Which of these lower bounds are real? 4 electrons in 4 orbitals of cytosine with its C6–O bond stretched to 2.85 Å

Cytosine (C₄H₅N₃O, SMILES Nc1cc[nH]c(=O)n1, with its heavy atoms numbered from the left), with its C6–O bond stretched from 1.21 to 2.85 Å. Bond lengths in Å: C6–N8 1.35; C2–N8 1.31. We keep 4 electrons in 4 localized RHF/6-31G orbitals, and freeze the other 54. Filled in the mean field: 1 = σ(C2–N8), 2 = π(C2–N8–C6). Empty: 3 = π*(C2–N8), 4 = σ*(C2–N8).
H = Σ h_pq E_pq + ½ Σ (pq|rs) (E_pq E_rs − δ_qr E_ps), where E_pq = a†_p↑ a_q↑ + a†_p↓ a_q↓. It is defined by these rounded integrals, in millihartree, with h_pq = h_qp and (pq|rs) = (qp|rs) = (rs|pq). Any others are small, and are set to zero.
h11 = −2796, h22 = −1927, h33 = −1391, h44 = −1438, h14 = 175, h23 = 109
(11|11) = 804, (11|22) = 515, (11|33) = 498, (11|44) = 726, (22|22) = 484, (22|33) = 390, (22|44) = 502, (33|33) = 491, (33|44) = 505, (44|44) = 712
(12|12) = 50, (13|13) = 23, (14|14) = 169, (23|23) = 84, (24|24) = 23, (34|34) = 36
(11|14) = −40, (11|23) = −16, (22|14) = −73, (22|23) = −70, (33|14) = 47, (33|23) = 43, (44|14) = −40, (44|23) = −19
(12|13) = 7, (12|24) = −12, (12|34) = 35, (13|24) = 19, (13|34) = 16, (14|23) = 91

Several shortcuts offer a lower bound on the lowest singlet level without proving a gap. The aim is to refute each with a trial state, or else to prove it properly. The exact low levels and their states were computed first, by diagonalization. No proof relies on them, but they were used to pose the problem, and help to choose where to start and when to stop. A ket such as |2ud0⟩ is the normalized, spin-adapted configuration with those occupations n1, n2, …, where u and d are single electrons that raise and lower the running spin by ½ (Condon–Shortley phases, creators in orbital order). Numbers are shown rounded, so 0.00 need not be exactly zero, and bounds are rounded outwards. Any number whose inputs aren't all shown comes from unrounded values, and a list of the lowest or largest may stop within a tie.

Setting up
E₁ ≤ E₂ ≤ … are the levels of H on the 20 singlet configurations of 4 electrons.
Measure energies from ⟨2200|H|2200⟩ = 2h11 + 2h22 + (11|11) + (22|22) + 4(11|22) − 2(12|12) = −2·2796 − 2·1927 + 804 + 484 + 4·515 − 2·50 = −6198. The mean field of |2200⟩, F_pq = h_pq + Σ_r n_r [(pq|rr) − ½(pr|rq)], has F11 = −1012, F22 = −463, F33 = 278 and F44 = 826, with the rest at most 1 in size.
The lowest diagonal energies:
  |2200⟩ at 0
  ⟨2ud0|H|2ud0⟩ = F33 − F22 − (22|33) + 2(23|23) = 278 + 463 − 390 + 2·84 = 519 (π → π*)
  ⟨2u0d|H|2u0d⟩ = F44 − F22 − (22|44) + 2(24|24) = 826 + 463 − 502 + 2·23 = 833 (π → σ*)
  |u2d0⟩ at 838, |2020⟩ at 1065

A trial state for E₁
Let ψ be the normalized lowest state in a trial space of selected configurations, with the mean μ (an upper bound), the residual r = (H − μ)ψ and the variance σ² = |r|². Select |2200⟩, |0202⟩ and |uudd⟩. Their matrix's lower triangle:
  |2200⟩: 0
  |0202⟩: 169, 2626
  |uudd⟩: 124.7, 158, 1845.5
Then μ = −17.89 and σ² = 16300. Here ψ = 1.00|2200⟩ − 0.06|uudd⟩ − 0.06|0202⟩. The trial space holds the lowest configuration and the two that couple to it most. It was picked from nine simple trial spaces, favouring those for which the exact level shows that shortcuts fail. If the first level is E and the second is at least β > μ, then ⟨(H − E)(H − β)⟩ ≥ 0 gives Temple's bound E ≥ μ − σ²/(β − μ), whose last term is the loss.

The shortcuts (none of them proved, with Δ = H_ff − μ)
  (a) Temple's formula with the second Ritz value: β = 1819 gives −17.9 − 16300/1837 = −26.8
  (b) Temple's formula with the second diagonal energy: β = 519 gives −17.9 − 16300/537 = −48.3
  (c) Weinstein's μ − σ, as some level lies within σ of μ: −17.9 − √16300 = −145.6
  (d) Second order, μ − Σ r²/Δ, as if it overshot: −17.9 − (97²/1736 + 74²/1083 + 23²/1947 + …) = −29.1
  (e) The line through the lowest configuration's and ψ's variance and mean, at zero variance: −17.9·64300/(64300 − 16300) = −24.0

What could they have missed?
A configuration with coupling r that lies Δ higher should lower a state by the gain √(Δ²/4 + r²) − Δ/2. The gains for ψ add up to 11, as if its residual lay 16300/11.2 = 1460 above μ, so any β much above 1400 is suspect. But the residual can't warn of a state that ψ barely couples to. Each low configuration, less the gains from those above it:
  |2200⟩: 0 − 33 = −33, with 1.00 in ψ
  |2ud0⟩: 519 − 109 = 410, with r = −7.0
  |2u0d⟩: 833 − 10 = 823, with r = 0
  |u2d0⟩: 838 − 14 = 824, with r = 0

To second order, E₁ ≈ −29. So try to prove E₁ > −145.6, which takes a lower bound on E₁.

A lower bound on E₁
The bootstrap bounds an operator from below by writing it, at fixed electron number and spin, as a constant plus spin-summed squares |O|² = O†O of combinations of aa, a†a† or a†a (the P, Q and G conditions). Its certificates are checked exactly but not printed. The bootstrap of H itself gives E₁ ≥ −31. Below, S_pq = ½ a†_p σ a_q is a spin density. In |2200⟩ the squares add up to 31, with 23 from densities, 4 from spin densities, 2 from hole pairs and the rest from electron pairs. That includes 22 from 536|E_14 + 0.4E_23 + 0.11E_32 + …|² and 4.4 from 297|S_14 + 0.8S_23 − 0.07S_41 + …|².

Hence E₁ ≥ −31, which is above −48.3. So (b) and (c) are true.

To second order, E₁ ≈ −29. So try to prove E₁ < −24, which takes an upper bound on E₁.

Improving the trial state for E₁
Each addition cancels its share of σ², but brings new residuals.
Candidates to add:
  |2020⟩ (π² → π*²): r = 0.996·84 − 0.062·158 = 74, Δ = 1083, gain 5.0, share 34%
  |2002⟩: r = 0.996·23 − 0.060·50 + 0.062·33 = 22, Δ = 1830, gain 0.26, share 3%
  |udud⟩ (σ π → π* σ*): r = −0.996·110 + 0.062·179 + 0.060·21 = −97, Δ = 1736, gain 5.4, share 58%
  |0220⟩: r = 0.996·23 − 0.060·36 + 0.062·33 = 23, Δ = 1947, gain 0.27, share 3%
This step's goal is to bring the upper bound on E₁ below −24.1. Steps of one configuration were tried first, but the best falls short of that. Add |2020⟩ and |udud⟩, the best two of these for μ. Then μ = −28.398 and σ² = 3430.

Hence E₁ ≤ −28.3, which is below −26.8. So (a) and (e) are false.

To second order, E₁ ≈ −30.5. So try to prove E₁ < −29.1, which takes an upper bound on E₁.

Improving the trial state for E₁
Candidates to add:
  |2ud0⟩: r = −22.4, Δ = 547, gain 0.92, share 15%
  |2002⟩ (π² → σ*²): r = 22, Δ = 1840, gain 0.26, share 14%
  |u02d⟩ (σ π² → π*² σ*): r = −32.1, Δ = 2543, gain 0.41, share 30%
Add |2ud0⟩, the best one of these for μ. Then μ = −29.37 and σ² = 2660. Instead, |2002⟩ gives μ = −28.7, σ² = 2940; |u02d⟩ gives μ = −28.8, σ² = 2100.

Hence E₁ ≤ −29.3, which is below −29.1. So (d) is false.

Result
So E₁ lies in [−31, −29.3], a window of 1.7.
  (a) −26.8: false, by at least 2.5
  (b) −48.3: true, with at least 17 to spare
  (c) −145.6: true, with at least 114 to spare
  (d) −29.12: false, by at least 0.18
  (e) −24.0: false, by at least 5.3
Diagonalization gives E₁ = −30.42 and E₂ = 438 (computed). So (b) reached a true bound from a false β.

A second case: 3 electrons in a doublet, with the same Hamiltonian

Several shortcuts offer a lower bound on the lowest doublet level without proving a gap. The aim is to refute each with a trial state, or else to prove it properly. Again the exact levels and states were used to pose the problem, and help to choose where to start and when to stop.

Setting up
E₁ ≤ E₂ ≤ … are the levels of H on the 20 doublet configurations of 3 electrons.
Measure energies from ⟨2u00|H|2u00⟩ = 2h11 + h22 + (11|11) + 2(11|22) − (12|12) = −2·2796 − 1927 + 804 + 2·515 − 50 = −5735. The mean field of |2u00⟩ has F11 = −1502, F22 = −705, F33 = −70, F44 = 335.5, F14 = 68 and F23 = 35.
The lowest diagonal energies:
  |2u00⟩ at 0
  ⟨20u0|H|20u0⟩ = F33 − F22 + ½(22|22) − (22|33) + ½(23|23) = −70 + 705 + ½·484 − 390 + ½·84 = 529 (π → π*)
  ⟨u200|H|u200⟩ = F22 − F11 + ½(22|22) − (11|22) + ½(12|12) = −705 + 1502 + ½·484 − 515 + ½·50 = 549 (σ → π)
  ⟨200u|H|200u⟩ = F44 − F22 + ½(22|22) − (22|44) + ½(24|24) = 335.5 + 705 + ½·484 − 502 + ½·23 = 792 (π → σ*)
  |udu0⟩ at 1020.5

A trial state for E₁
Select |2u00⟩, |0u02⟩ and |u0ud⟩. Their matrix's lower triangle:
  |2u00⟩: 0
  |0u02⟩: 169, 2625
  |u0ud⟩: −111, −69, 1918.5
Then μ = −16.7 and σ² = 12600. Here ψ = 1.00|2u00⟩ − 0.06|0u02⟩ + 0.06|u0ud⟩. The trial space holds the lowest configuration and the two that couple to it most. It was picked from nine simple trial spaces, favouring those for which the exact level shows that shortcuts fail.

The shortcuts (none of them proved, with Δ = H_ff − μ)
  (a) Temple's formula with the second Ritz value: β = 1916 gives −16.7 − 12600/1933 = −23.2
  (b) Temple's formula with the second diagonal energy: β = 529 gives −16.7 − 12600/546 = −39.8
  (c) Weinstein's μ − σ, as some level lies within σ of μ: −16.7 − √12600 = −128.9
  (d) Second order, μ − Σ r²/Δ, as if it overshot: −16.7 − (57²/546 + 66²/1380 + 58²/1288 + …) = −29.3
  (e) The line through the lowest configuration's and ψ's variance and mean, at zero variance: −16.7·57300/(57300 − 12600) = −21.4

What could they have missed?
The gains for ψ add up to 13, as if its residual lay 12570/12.51 = 1005 above μ, so any β much above 990 is suspect. Each low configuration, less the gains from those above it:
  |2u00⟩: 0 − 35 = −35, with 1.00 in ψ
  |20u0⟩: 529 − 72 = 457, with r = 57
  |u200⟩: 549 − 18 = 531, with r = 0
  |200u⟩: 792 − 18 = 774, with r = 0

To second order, E₁ ≈ −29. So try to prove E₁ > −128.9, which takes a lower bound on E₁.

A lower bound on E₁
The bootstrap of H itself gives E₁ ≥ −29.2. In |2u00⟩ the squares add up to 29.2, with 18 from densities, 7 from spin densities, 1 from hole pairs and the rest from electron pairs. That includes 18 from 676|E_14 + 0.3E_23 + 0.08E_32 + 0.1 + …|² and 4.2 from 656|S_14 + 0.3S_11 + 0.2S_44 − 0.06S_41 + …|².

Hence E₁ ≥ −29.2, which is above −29.3. So (b), (c) and (d) are true.

To second order, E₁ ≈ −29. So try to prove E₁ < −21.4, which takes an upper bound on E₁.

Improving the trial state for E₁
Candidates to add:
  |20u0⟩: r = 0.997·70 − 0.0552·223 = 57.5, Δ = 546, gain 6.0, share 26%
  |uu0d⟩ (σ → σ*): r = −0.997·75.9 + 0.062·91 + 0.055·67 = −66.3, Δ = 1380, gain 3.2, share 35%
  |ud0u⟩: r = −0.997·60.8 + 0.062·35 = −58, Δ = 1288, gain 2.6, share 27%
Add |20u0⟩, the best one of these for μ. Then μ = −23.0 and σ² = 8070. Instead, |uu0d⟩ gives μ = −19.9, σ² = 7040; |ud0u⟩ gives μ = −19.4, σ² = 8260.

Hence E₁ ≤ −23, which is below −21.4. So (e) is false.

To second order, E₁ ≈ −28. So try to prove E₁ < −23.2, which takes an upper bound on E₁.

Improving the trial state for E₁
Candidates to add:
  |uu0d⟩: r = −55, Δ = 1386, gain 2.2, share 37%
  |ud0u⟩: r = −56.5, Δ = 1294, gain 2.5, share 40%
  |00u2⟩ (σ² π → π* σ*²): r = −31.4, Δ = 3177, gain 0.31, share 12%
Add |ud0u⟩, the best one of these for μ. Then μ = −25.48 and σ² = 4380. Instead, |uu0d⟩ gives μ = −25.2, σ² = 4640; |00u2⟩ gives μ = −23.3, σ² = 7250.

Hence E₁ ≤ −25.4, which is below −23.2. So (a) is false.

Result
So E₁ lies in [−29.2, −25.4], a window of 3.8.
  (a) −23.24: false, by at least 2.1
  (b) −39.8: true, with at least 10 to spare
  (c) −128.9: true, with at least 99 to spare
  (d) −29.3: true, with at least 0.1 to spare
  (e) −21.44: false, by at least 3.9
Diagonalization gives E₁ = −28.07 and E₂ = 473 (computed). So (b) reached a true bound from a false β.